A sum of squares for three coupled anharmonic coordinates

(a) A particle in three dimensions has H = −∇² + V with V = x⁴/4 + x²y² + 2x²z² + 9y⁴ + z⁴/4 (ħ²/2m = 1). E₀ is its lowest energy. Enclose E₀ between a sum of squares and a Gaussian.
(b) As in (a), with V = x⁴/4 + x²y² + 2x²z² + 9y⁴ + z⁴.
(c) As in (a), with V = x⁴/4 + x²y² + 2x²z² + 9y⁴ + 4z⁴.

Bounds are rounded outwards (lower ones down, upper ones up). Gaps and percentages come from the rounded numbers as printed.

(a) For any real vector field W, H = ΣAᵢ†Aᵢ + U with Aᵢ = ∂ᵢ + Wᵢ and U = V + div W − |W|². So E₀ ≥ min U.

W = (x, y, z) has div W = 3 and |W|² = x² + y² + z², so
  U = x⁴/4 + x²y² + 2x²z² + 9y⁴ + z⁴/4 − x² − y² − z² + 3
    = (1/4)(x² + z² − 2)² + 9(y² − 1/18)² + x²y² + 3x²z²/2 + 71/36
and E₀ ≥ 71/36 > 1.97.

W = (3x/4, 2y, 3z/4) has div W = 7/2 and |W|² = 9x²/16 + 4y² + 9z²/16, so
  U = x⁴/4 + x²y² + 2x²z² + 9y⁴ + z⁴/4 − 9x²/16 − 4y² − 9z²/16 + 7/2
    = (1/4)(x² + 3y²/2 + z²/2 − 9/8)² + (135/16)(y² − z²/45 − 101/540)² + (11/60)(z² − 23/24)² + x²y²/4 + 7x²z²/4 + 2089/768
and E₀ ≥ 2089/768 > 2.72.

Upper bound. Let ψ² be Gaussian with variances (α, β, δ) and mean 0, so that its kinetic energy is 1/(4α) + 1/(4β) + 1/(4δ). Here ⟨V⟩ = 3α²/4 + αβ + 2αδ + 27β² + 3δ²/4. With α = 1/3, β = 1/6 and δ = 1/2, E₀ ≤ (3/4 + 3/2 + 1/2) + (1/12 + 1/18 + 1/3 + 3/4 + 3/16) = 599/144 < 4.16.

So 2.72 ≤ E₀ ≤ 4.16, a gap of 36% of the zero-point energy. Numerically (uncertified) E₀ ≈ 4.044. On the same scale the lower bounds 1.97 and 2.72 miss it by 51% and 33%, and the upper by 2.9%.

(b) W = (x, y, z) has div W = 3 and |W|² = x² + y² + z², so
  U = x⁴/4 + x²y² + 2x²z² + 9y⁴ + z⁴ − x² − y² − z² + 3
    = (1/4)(x² + y² + z² − 2)² + (35/4)(y² − z²/7)² + 4z⁴/7 + x²y²/2 + 3x²z²/2 + 2y²z² + 2
and E₀ ≥ 2.

W = (x, 2y, 4z/3) has div W = 13/3 and |W|² = x² + 4y² + 16z²/9, so
  U = x⁴/4 + x²y² + 2x²z² + 9y⁴ + z⁴ − x² − 4y² − 16z²/9 + 13/3
    = (1/4)(x² + 2y² + 4z²/3 − 2)² + 8(y² − z²/12 − 1/8)² + (1/2)(z² − 11/18)² + 4x²z²/3 + 979/324
and E₀ ≥ 979/324 > 3.02.

Upper bound. Here ⟨V⟩ = 3α²/4 + αβ + 2αδ + 27β² + 3δ². With α = 1/3, β = 1/6 and δ = 1/3, E₀ ≤ (3/4 + 3/2 + 3/4) + (1/12 + 1/18 + 2/9 + 3/4 + 1/3) = 40/9 < 4.45.

So 3.02 ≤ E₀ ≤ 4.45, a gap of 33% of the zero-point energy. Numerically (uncertified) E₀ ≈ 4.327. On the same scale the lower bounds 2.00 and 3.02 miss it by 54% and 30%, and the upper by 2.8%.

(c) W = (x, y, z) has div W = 3 and |W|² = x² + y² + z², so
  U = x⁴/4 + x²y² + 2x²z² + 9y⁴ + 4z⁴ − x² − y² − z² + 3
    = (1/4)(x² + 2y² + 2z² − 2)² + 8(y² − 5z²/16)² + 71z⁴/32 + x²z² + 3y²z² + y² + z² + 2
and E₀ ≥ 2.

W = (x, 7y/3, 5z/3) has div W = 5 and |W|² = x² + 49y²/9 + 25z²/9, so
  U = x⁴/4 + x²y² + 2x²z² + 9y⁴ + 4z⁴ − x² − 49y²/9 − 25z²/9 + 5
    = (1/4)(x² + 2y² + 3z² − 2)² + 8(y² − 3z²/16 − 31/144)² + (47/32)(z² − 61/423)² + x²z²/2 + 6089/1692
and E₀ ≥ 6089/1692 > 3.59.

Upper bound. Here ⟨V⟩ = 3α²/4 + αβ + 2αδ + 27β² + 12δ². With α = 1/2, β = 3/20 and δ = 1/5, E₀ ≤ (1/2 + 5/3 + 5/4) + (3/16 + 3/40 + 1/5 + 243/400 + 12/25) = 149/30 < 4.97.

So 3.59 ≤ E₀ ≤ 4.97, a gap of 28% of the zero-point energy. Numerically (uncertified) E₀ ≈ 4.859. On the same scale the lower bounds 2.00 and 3.59 miss it by 59% and 26%, and the upper by 2.3%.